A massless particle in a rounded exponential well in two dimensions: local-energy bounds for a nonlocal operator

In the continuum in two dimensions (ħ = c = 1), H = |p| + V(r), where |p| = √(−∇²) and V = −4(1 + r)e^(−r). Bound the lowest level E for m = 0 and |m| = 1. Gaps are relative to the binding energy.

Bounds are rounded outwards (lower ones down, upper ones up). Gaps come from the printed numbers.

Dividing out r^|m| turns each sector into the radial problem in D = 2 + 2|m| dimensions. The kernel of |p| is negative off the diagonal, so Barta's inequality survives: E ≥ inf L, with L = V + (|p|ψ)/ψ, for any positive ψ. Take ψ = z^h Q(z), with z = a²/(a² + r²), h = (D + 1)/2 and a polynomial Q. Since z^h is the Poisson kernel, |p| acts on it by a derivative in a, and further derivatives give |p|z^(h+j) = z^h Tⱼ(z)/a, with T₀ = 2hz − 1 and Tⱼ₊₁ = Tⱼ + [Tⱼ/2 − (1 − z)(hTⱼ + zTⱼ′)]/(h + j). For each number of terms, a is chosen anew and linear programs choose Q, which is rounded to integers, and interval arithmetic proves each infimum. The tables show L at a few radii, the Ritz upper bound from the same functions, and the gap between the two bounds.

For m = 0, D = 2, and the recursion starts with T₀ = −1 + 3z, T₁ = −1/3 − 2z + 5z², T₂ = −1/5 − 3z/5 − 3z² + 7z³ and T₃ = −1/7 − 12z/35 − 6z²/7 − 4z³ + 9z⁴.
- a = 1.2 and Q = 1 give L = V + (−5 + 15z)/6 ≥ −2.347, tightest at r ≈ 0.63. This ψ has ⟨|p|⟩ = 5/6 and ⟨V⟩ ≈ −3.0539.
- a = 1.5 and Q = 1 + 7z give L = V + (−20 − 66z + 210z²)/(9Q) ≥ −2.279, tightest at r ≈ 0 and 1.0.
- a = 1.2 and Q = 10 + 90z − 90z² + 31z³ give L = V + (−925 − 3732z + 24270z² − 26390z³ + 9765z⁴)/(42Q) ≥ −2.2661, tightest at r ≈ 0.44 and 1.1.
- a = 1.5 and Q = 38 + 137z + 589z² − 794z³ + 401z⁴ − 46z⁵ give L ≥ −2.2609, tightest at r ≈ 0 and 0.71.
- With three terms the search removed under 15% of the error, so no bound is listed.
terms | L(0.15) | L(0.4) | L(0.8) | L(1.5) | L(4) | lower | upper | gap | lower bound's time
1 | −2.331 | −2.337 | −2.338 | −2.089 | −0.993 | −2.347 | −2.2205 | 5.6% | 10 ms
2 | −2.271 | −2.258 | −2.272 | −2.244 | −1.854 | −2.279 | −2.2579 | 0.93% | 0.3 s
4 | −2.2637 | −2.2659 | −2.2635 | −2.2508 | −1.897 | −2.2661 | −2.25808 | 0.35% | 0.4 s
6 | −2.2574 | −2.2568 | −2.2606 | −2.2599 | −2.146 | −2.2609 | −2.25810 | 0.12% | 0.5 s
With up to eight terms Ritz reaches −2.25810, which leaves a gap of 0.12% of the binding energy, itself about 2.26.

For |m| = 1, D = 4, and the recursion starts with T₀ = −1 + 5z, T₁ = −1/5 − 2z + 7z², T₂ = −3/35 − 3z/7 − 3z² + 9z³ and T₃ = −1/21 − 4z/21 − 2z²/3 − 4z³ + 11z⁴.
- a = 1.5 and Q = 1 give L = V + (−2 + 10z)/3 ≥ −1.334, tightest at r = 0. This ψ has ⟨|p|⟩ = 4/3 and ⟨V⟩ ≈ −2.5539.
- a = 1.5 and Q = 3 + z give L = V + (−32 + 130z + 70z²)/(15Q) ≥ −1.298, tightest at r ≈ 1.2.
- a = 1.5 and Q = 7 + 11z − 5z² give L = V + (−614 + 1060z + 6440z² − 3150z³)/(105Q) ≥ −1.278, tightest at r ≈ 1.3.
- a = 1.5 and Q = 6 + 40z − 41z² + 15z³ give L = V + (−784 − 2470z + 27510z² − 30030z³ + 11550z⁴)/(105Q) ≥ −1.251, tightest at r ≈ 1.1.
- a = 1.2 and Q = 45 + 348z − 1046z² + 1316z³ − 818z⁴ + 206z⁵ give L ≥ −1.2437, tightest at r ≈ 0.89, 1.5 and ∞.
terms | L(0.2) | L(0.6) | L(1.2) | L(2.5) | L(6) | lower | upper | gap | lower bound's time
1 | −1.321 | −1.305 | −1.285 | −0.934 | −0.540 | −1.334 | −1.2205 | 9.2% | 10 ms
2 | −1.196 | −1.232 | −1.297 | −1.000 | −0.595 | −1.298 | −1.2347 | 5.1% | 0.2 s
3 | −1.247 | −1.224 | −1.274 | −1.090 | −0.731 | −1.278 | −1.2390 | 3.1% | 0.3 s
4 | −1.244 | −1.245 | −1.250 | −1.156 | −1.043 | −1.251 | −1.2393 | 0.94% | 0.3 s
6 | −1.2353 | −1.2422 | −1.2425 | −1.1950 | −1.070 | −1.2437 | −1.23933 | 0.35% | 0.5 s
With up to eight terms Ritz reaches −1.23933, which leaves a gap of 0.35% of the binding energy, itself about 1.24.

The step from m = 0 to |m| = 1 is between 1.0144 and 1.0216.